Density-matrix conditions for a 10-site piece of the triangular lattice in the Hubbard model

The sites, with one orbital each, lie on a triangular grid:

                   1
 2   3   4       5   6
   7       8   9
        10

The 11 nearest-neighbour bonds are 2–3–4, 5–6, 8–9, 1–5, 1–6, 2–7, 3–7, 4–8, 5–9 and 8–10. The Hamiltonian is H = −t Σ hᵢⱼ + U Σ nᵢ↑nᵢ↓, where hᵢⱼ = Σσ (c†ᵢσ cⱼσ + h.c.) hops along a bond. Here t = 1 and U = 3, so energies are in units of t.

We bound E₀, the lowest energy of this finite lattice model with 10 electrons and any spin, by minimizing ⟨H⟩ under conditions that every two-electron density matrix obeys. The dual solutions are verified in interval arithmetic.

Bounds are rounded outwards (lower ones down, upper ones up). Gaps, gains and their percentages come from the printed numbers.

The one-electron levels are −2.316, −2.170, −1.579, −0.311, −0.135, 1 (three times), 1.481 and 2.030, so 10 free electrons close a shell below a gap of 1.135. The best determinant found, which breaks spin symmetry with |n↑ − n↓| up to 0.79, gives E₀ ≤ −5.630 and a Lanczos vector of spin 0 over 63,504 determinants gives E₀ ≤ −6.883, a correlation energy of 1.253.

Averaged over spin rotations and the eight permutations of the sites that preserve H, the one- and two-electron density matrices have 696 distinct entries, which fix ⟨H⟩ and are tied by ⟨Σnᵢ⟩ = 10 and ⟨c†c(Σnᵢ − 10)⟩ = 0. Condition D asks for ⟨A†A⟩ ≥ 0 for every combination A of products cc, which gives blocks of 55 singlet and 45 triplet pairs. Alone, it lets all 45 electron pairs take the ground state of two electrons with the one-body terms divided by 9. That energy is at least −0.4993 for a singlet and −0.4985 for a triplet, so E₀ ≥ 45×(−0.4993) = −22.4685. This puts 6.66 electrons in one orbital.

Q does the same for c†c†, and G for c†c less a constant, with 100 charge and 100 spin operators. T1 and T2 ask for ⟨A†A + AA†⟩ ≥ 0 with A made of ccc or of c†cc, in which three-electron terms cancel; T2 has 1000 spin-½ and 450 spin-3/2 operators. Symmetry splits the blocks further.

conditions | largest block | seconds | E₀ ≥ | gap/correlation energy
DQ | 23 | 0.4 | −8.984 | 168%
DG | 36 | 1.1 | −7.285 | 32%
DQG | 36 | 1 | −7.142 | 21%
DQG + T1 | 101 | 4.3 | −6.981 | 7.8%
DQG + T2 terms within a bond | 36 | 1.2 | −7.136 | 20%
DQG + T2 terms on any two sites | 98 | 2.2 | −7.039 | 12%
DQG + T1 + T2 | 308 | 53 | −6.911 | 2.2%

The optima found violate the missing conditions by these lowest eigenvalues, for A with a unit vector of coefficients over distinct products of spin orbitals.

optimum | Q (singlet, triplet) | G (charge, spin) | T1 (spin ½, 3/2) | T2 (spin ½, 3/2)
D | −3.9, −3.9 | −18, −27 | −4.0, −4.0 | −27, −27
DQ | imposed | −0.49, −0.49 | −0.12, −0.061 | −0.60, −0.50
DG | −0.072, −0.011 | imposed | −0.077, −0.022 | −0.094, −0.041
DQG | imposed | imposed | −0.029, −0.026 | −0.059, −0.031
DQG + T1 | imposed | imposed | imposed | −0.017, −0.013

A most violated T2 operator at the DQG optimum has 2%, 58% and 40% of its weight on one, two and three sites. Of the 0.231 that T1 and T2 gain together, T1 alone brings 70% and T2 within bonds 3%. Taking one block out of DQG lowers its unrounded bound by 0.232 for G's spin block, 0.097 for Q's singlets, 0.071 for G's charge block, 0.068 for D's singlets and 0.008 for Q's triplets, and by under 0.001 for D's triplets. Some of the uncertified optimal moments compare with the symmetry-averaged trial state's as follows.

moment | DQ | DQG | all five | trial state
⟨n₁⟩ | 0.925 | 0.923 | 0.918 | 0.917
⟨n₃⟩ | 1.012 | 0.994 | 1.009 | 1.012
⟨n₄⟩ | 1.085 | 1.107 | 1.107 | 1.108
⟨n₈⟩ | 1.038 | 1.044 | 1.039 | 1.036
⟨n₁₀⟩ | 1.068 | 1.061 | 1.058 | 1.056
⟨n₁↑n₁↓⟩ | 0.035 | 0.082 | 0.091 | 0.091
⟨n₃↑n₃↓⟩ | 0.079 | 0.124 | 0.148 | 0.152
⟨n₄↑n₄↓⟩ | 0.120 | 0.188 | 0.201 | 0.204
⟨n₈↑n₈↓⟩ | 0.097 | 0.164 | 0.174 | 0.174
⟨n₁₀↑n₁₀↓⟩ | 0.107 | 0.123 | 0.133 | 0.136
⟨h₁₅⟩ | 0.532 | 0.657 | 0.586 | 0.572
⟨h₁₆⟩ | 1.605 | 1.363 | 1.493 | 1.514
⟨h₃₄⟩ | 1.488 | 1.289 | 1.402 | 1.429
⟨h₄₈⟩ | 0.722 | 0.852 | 0.784 | 0.757
⟨h₈,₁₀⟩ | 1.457 | 1.220 | 1.317 | 1.354
⟨S₁·S₅⟩ | −0.085 | −0.089 | −0.036 | −0.029
⟨S₁·S₆⟩ | −1.139 | −0.435 | −0.478 | −0.488
⟨S₃·S₄⟩ | −0.958 | −0.352 | −0.396 | −0.408
⟨S₄·S₈⟩ | −0.243 | −0.160 | −0.125 | −0.112
natural occupation 4 | 1.875 | 1.755 | 1.796 | 1.807
natural occupation 5 | 1.857 | 1.577 | 1.704 | 1.737
natural occupation 6 | 0.122 | 0.261 | 0.238 | 0.221
natural occupation 7 | 0.122 | 0.242 | 0.171 | 0.160

As the electron number N varies, the first three rungs give these lower bounds.

N | best determinant | trial spin | E₀ ≤ | DQ | DG | DQG | last gap/correlation energy
6 | −9.295 | 0 | −10.046 | −10.953 | −10.112 | −10.092 | 6.1%
7 | −9.037 | 1/2 | −9.828 | −11.196 | −10.090 | −10.045 | 27%
8 | −8.567 | 1 | −9.358 | −11.006 | −9.743 | −9.646 | 36%
9 | −7.140 | 1/2 | −8.264 | −10.311 | −8.771 | −8.656 | 35%
10 | −5.630 | 0 | −6.883 | −8.984 | −7.285 | −7.142 | 21%
11 | −3.441 | 1/2 | −4.434 | −6.513 | −5.315 | −4.933 | 50%
12 | −1.228 | 1 | −1.953 | −3.404 | −2.928 | −2.289 | 46%